Relaxation rate of the Fredrickson–Andersen chain with additive rates

In equilibrium the sites of an infinite chain independently hold 0 or 1, with probabilities 1/4 and 3/4. Site i is redrawn at a rate equal to the number of the sets {i − 1} and {i + 1} that hold only 1's. Bound the generator's gap Δ.

All bounds are rounded outwards (lower ones down, upper ones up). The percentage width comes from the printed bounds.

Minus the generator is H = Σhᵢ, where hᵢ = g(1 − average over site i), and the rate g depends on the context, which is written with a dot for that site. A site with 1 on its right is always mobile, so that string can spread to free any site, and only constants are invariant.

On 2 free sites (in parentheses) between fixed ones, the nonzero blocks of H are
0(00,01,10,11)1 (and 1 more with this spectrum): [[3,−3,0,0], [−1,4,0,−3], [0,0,6,−6], [0,−1,−2,3]]/4, characteristic polynomial x(16x³ − 64x² + 75x − 24), eigenvalues 0, 0.523, 1.35, 2.13
0(01,10,11)0: [[3,0,−3], [0,3,−3], [−1,−1,2]]/4, eigenvalues 0, 3/4, 5/4
1(00,01,10,11)1: [[6,−3,−3,0], [−1,7,0,−6], [−1,0,7,−6], [0,−2,−2,4]]/4, characteristic polynomial x(4x − 7)(4x² − 17x + 16), eigenvalues 0, (17 − √33)/8, 7/4, (17 + √33)/8

On 3 free sites, the slowest blocks of H are
0(000,001,010,011,100,101,110,111)1 (and 1 more with this spectrum): [[3,−3,0,0,0,0,0,0], [−1,4,0,−3,0,0,0,0], [0,0,9,−6,0,0,−3,0], [0,−1,−2,6,0,0,0,−3], [0,0,0,0,6,−3,−3,0], [0,0,0,0,−1,7,0,−6], [0,0,−1,0,−1,0,8,−6], [0,0,0,−1,0,−2,−2,5]]/4, characteristic polynomial x(2x − 3)(128x⁶ − 1344x⁵ + 5504x⁴ − 11136x³ + 11570x² − 5715x + 1002), eigenvalues 0, 0.372, 0.917, 1.41, 3/2, …
0(001,010,011,100,101,110,111)0: [[3,0,−3,0,0,0,0], [0,6,−3,0,0,−3,0], [−1,−1,5,0,0,0,−3], [0,0,0,3,0,−3,0], [0,0,0,0,6,0,−6], [0,−1,0,−1,0,5,−3], [0,0,−1,0,−2,−1,4]]/4, characteristic polynomial x(2x − 1)(2x − 3)(8x² − 20x + 9)(8x² − 28x + 21), eigenvalues 0, 1/2, (5 − √7)/4, (7 − √7)/4, 3/2, …

A short certificate, checked exactly, is M = 0.5{h₁,h₂} + 0.5{h₂,h₃} + {h₁,h₃} + ΣᵢΣ_P aᵢ(P) g(P) Pᵢ ≥ 0, where h = Σg(P) P, with one projector P for each context:
context | g | a₁, a₂, a₃ | g − Σa
0·1, 1·0 | 1 | 0.2, 0.45, 0.23 | 0.12
1·1 | 2 | 0.4, 1.05, 0.43 | 0.12
The anticommutators have total weight 1 at each distance up to 2, as in H², and farther terms commute and have products ≥ 0. So the translates of M add up to at most H² − 0.12H, and Δ ≥ 0.12.

Upper bounds. A test function Σₓe^(ikx)uₓ gives Δ ≤ f/S, its Dirichlet form over its variance, per site. Below, [w] is 1 where the string w occurs and 0 elsewhere. For u = [000000] at k = 0, f sums probability × rate × |change|² over one direction of each move that contributes: 00000(1→0)1 9/16384 × 1/4 × 1; 1(1→0)00000 9/16384 × 1/4 × 1. S is the Fourier sum of the covariances at all distances, and both come from unrounded values. The best few distinct bounds from each length of string, with k the best multiple of π/2 or π/3 for each u:
u | mean | covariance at distance 0, 1, … | k | S | f | Δ ≤
[0] | 1/4 | 3/16 | 0 | 3/16 | 9/32 | 3/2
[00] | 1/16 | 15/256, 3/256 | 0 | 21/256 | 9/128 | 6/7
[01] | 3/16 | 39/256, −9/256 | π | 57/256 | 45/128 | 30/19
[000] | 1/64 | 63/4096, 15/4096, 3/4096 | 0 | 99/4096 | 9/512 | 8/11
[001] | 3/64 | 183/4096, −9/4096, −9/4096 | π/3 | 183/4096 | 63/1024 | 84/61
[0000] | 1/256 | 255/65536, 63/65536, 15/65536, 3/65536 | 0 | 417/65536 | 9/2048 | 96/139
[00000] | 1/1024 | 0.000976, 0.000243, 0.0000601, 0.0000143, … | 0 | 1695/1048576 | 9/8192 | 384/565
[000000] | 1/4096 | 0.000244, 0.0000610, 0.0000152, 3.76×10⁻⁶, … | 0 | 6813/16777216 | 9/32768 | 512/757
Optimizing u on 2, 3, 7, 9 sites (2, 4, 64, 256 parameters, 0.5 s) gives Δ ≤ 0.849, 0.641, 0.446, 0.420 at k = 0.

Lower bounds. Let εₘ be the least nonzero level of m consecutive terms with the worst fixed boundary. Terms more than 1 apart commute, so their products are ≥ 0, and ‖h‖ ≤ 2. Squaring the block and adding its translates, as Knabe did, then gives Δ ≥ (mεₘ − 2)/(m − 1), which no length below makes positive. Gosset and Mozgunov's weights j(m + 1 − j) on the terms give (75/77)(ε₈ − 2/15) at m = 8. More flexibly, a semidefinite program makes Σᵢⱼhᵢhⱼ/(m − |i − j|) − γΣhᵢ/m + Y⊗1 − 1⊗Y ≥ 0 on the block, where Y acts on the excited states of m − 1 terms, within each class of strings that they connect. Over all translates Y cancels and only distant products are missing, so H² ≥ γH and Δ ≥ γ.
m | largest matrix | εₘ ≥ | that boundary | Gosset–Mozgunov | unknowns in Y | γ | seconds
2 | 4 | 0.5226 | 0…1 | none | 3 | 0.00844 | 0.02
3 | 8 | 0.3720 | 0…1 | none | 21 | 0.166 | 0.03
4 | 16 | 0.3047 | 0…1 | none | 105 | 0.179 | 0.04
5 | 32 | 0.2684 | 0…1 | none | 465 | 0.181 | 0.1
6 | 64 | 0.2463 | 0…1 | 0.0332 | 1953 | 0.182 | 2
7 | 128 | 0.2319 | 0…1 | 0.0652 | 8001 | 0.182 | 92
8 | 256 | 0.2219 | 0…1 | 0.0862 | – | not run | 0.1

What mattered at m = 6. Each version of that inequality is limited by a worst block state (uncertified), whose products at distance 0, 1, … add up to about the best γ, in units of its energy. With Y = 0 it has 6, 18, 26, 26, 18, 6% of its energy on successive terms (averaged over degenerate states), whereas Y forces equal shares.
version | % of its energy in the leading contexts | products by distance | γ
Y = 0 | 0·1: 49, 1·0: 49, 1·1: 2 | 1.0169, −0.9502, 0.0318, 0.0009, 0.0001, ≈0 | 0.0994
no products beyond distance 1 | 0·1: 48, 1·0: 48, 1·1: 4 | 1.043, −0.910 | 0.132
full | 0·1: 49, 1·0: 49, 1·1: 2 | 1.016, −0.861, 0.026, 0.001, ≈0, ≈0 | 0.182

So 0.182 ≤ Δ ≤ 0.420, a width of 57% of the upper bound.